Ground-state energy of soft matter in 5 dimensions with the Hertzian repulsion max(0, 1 − r/2.1)^(5/2)

Identical classical particles lie in 5 dimensions at mean density 1, with the pair energy v(r) = max(0, 1 − r/2.1)^(5/2). They may coincide. Bound e₀, the infimum of the energy per particle e over all periodic configurations, with any cell and any number of particles in it.

Bounds are rounded outwards (lower ones down, upper ones up). Unless stated otherwise, gaps come from the printed bounds.

Poisson summation gives, for any smooth and rapidly falling radial h,
e = [ĥ(0) − h(0)]/2 + ½ Σ n (v − h)(r) + ½ Σ m ĥ(k),
where n is the mean number of partners at distance r, m ≥ 0 is the Bragg intensity at |k| > 0 (1 for each reciprocal vector of a lattice), and transforms use exp(−2πik·x). The first term is Cohn and Kumar's bound if h ≤ v and ĥ ≥ 0. Numerically v̂(0) = 6.1088, and v̂ stays above −10⁻⁵ up to k = 4.

The best trial crystal from a wider scan, and four of its rivals, with each pair on a site costing v(0) = 1. Both v and e use the unrounded r, and e covers all shells, with the tail bounded.
crystal | per site | first three r (n) on other sites | v(r) | e, at most
A₅⁺³ | 1 | 1.202 (30), 1.473 (30), 1.901 (132) | 0.119, 0.0488, 0.00275 | 2.7048
D₅* | 1 | 1.149 (10), 1.284 (32), 1.625 (40) | 0.138, 0.0940, 0.0244 | 2.7103
A₅⁺² | 1 | 1.176 (20), 1.358 (30), 1.796 (60) | 0.128, 0.0742, 0.00794 | 2.7314
ℤ⁵ | 2 | 1.149 (20), 1.625 (80), 1.99 (160) | 0.138, 0.0244, 0.000634 | 2.908
A₅ | 2 | 1.358 (60), 1.921 (180), 2.352 (280) | 0.0742, 0.00214, 0 | 2.919

A certificate of degree 3. With x = 0.5πr² and y = πk²/0.5, the transform takes x, x², x³ times e⁻ˣ to 2.5 − y, 8.75 − 7y + y², 39.375 − 47.25y + 13.5y² − y³ times 0.5^(−5/2) e⁻ʸ. So
h = (0.6536 + 0.03656x + 0.1356x² − 0.02439x³) e⁻ˣ has
ĥ = 0.5^(−5/2) (0.97114375 + 0.1666675y − 0.193665y² + 0.02439y³) e⁻ʸ.
Interval arithmetic proves h ≤ v and ĥ ≥ 0. It's nearly tight at r = 1.14 (v = 0.1413, h = 0.1410), r = 1.94 (v = 0.001602, h = 0.001542) and k = 0.87 (ĥ = 0.00034). With ĥ(0) = 5.4936 it gives e₀ ≥ 2.42.

Higher degrees, verified in the same way, with the best of five widths. Gaps are relative to the correlation energy, 0.3496, by which the upper bound undercuts the 3.0544 of uncorrelated particles. The shells (uncertified) are the first with a weight over 0.001 in the relaxed optimum, the cheapest n, m ≥ 0 that obey Poisson's formula to that degree. No configuration need have them.
degree | x/πr² | r (n) | k (m) | lower bound | gap | seconds (for that width)
3 | 0.5 | 1.139 (30.4), 1.938 (341) | 0.87 (5) | 2.435 | 77% | 0.05
7 | 1 | 1.122 (20.5), 1.44 (34.6), 1.971 (277) | 0.852 (2.37), 1.332 (53.7) | 2.6067 | 28% | 0.06
15 | 1 | 1.163 (28), 1.531 (33.5), 1.95 (222) | 0.851 (1.91), 1.315 (50.9) | 2.6508 | 15% | 0.1
27 | 1 | 1.165 (28.3), 1.536 (33.3), 1.947 (218) | 0.851 (1.9), 1.315 (51) | 2.6529 | 15% | 0.1
41 | 1.5 | 1.165 (28.3), 1.535 (33.3), 1.948 (218) | 0.851 (1.9), 1.315 (51) | 2.6529 | 15% | 0.3
So 2.6529 ≤ e₀ ≤ 2.7048.

The gap, from unrounded values, shell by shell in the best trial state:
shell | n or m | share of gap
r = 1.202 | 30 | 0.4%
r = 1.473 | 30 | 0.4%
r = 1.901 | 132 | 1.9%
k = 1.176 | 20 | 64.8%
k = 1.358 | 30 | 5.6%
k = 1.796 | 60 | 1.3%
Farther shells supply 25.6%.

The last h also proves e₀ ≥ 3.00666ρ − 0.35376 at every density ρ.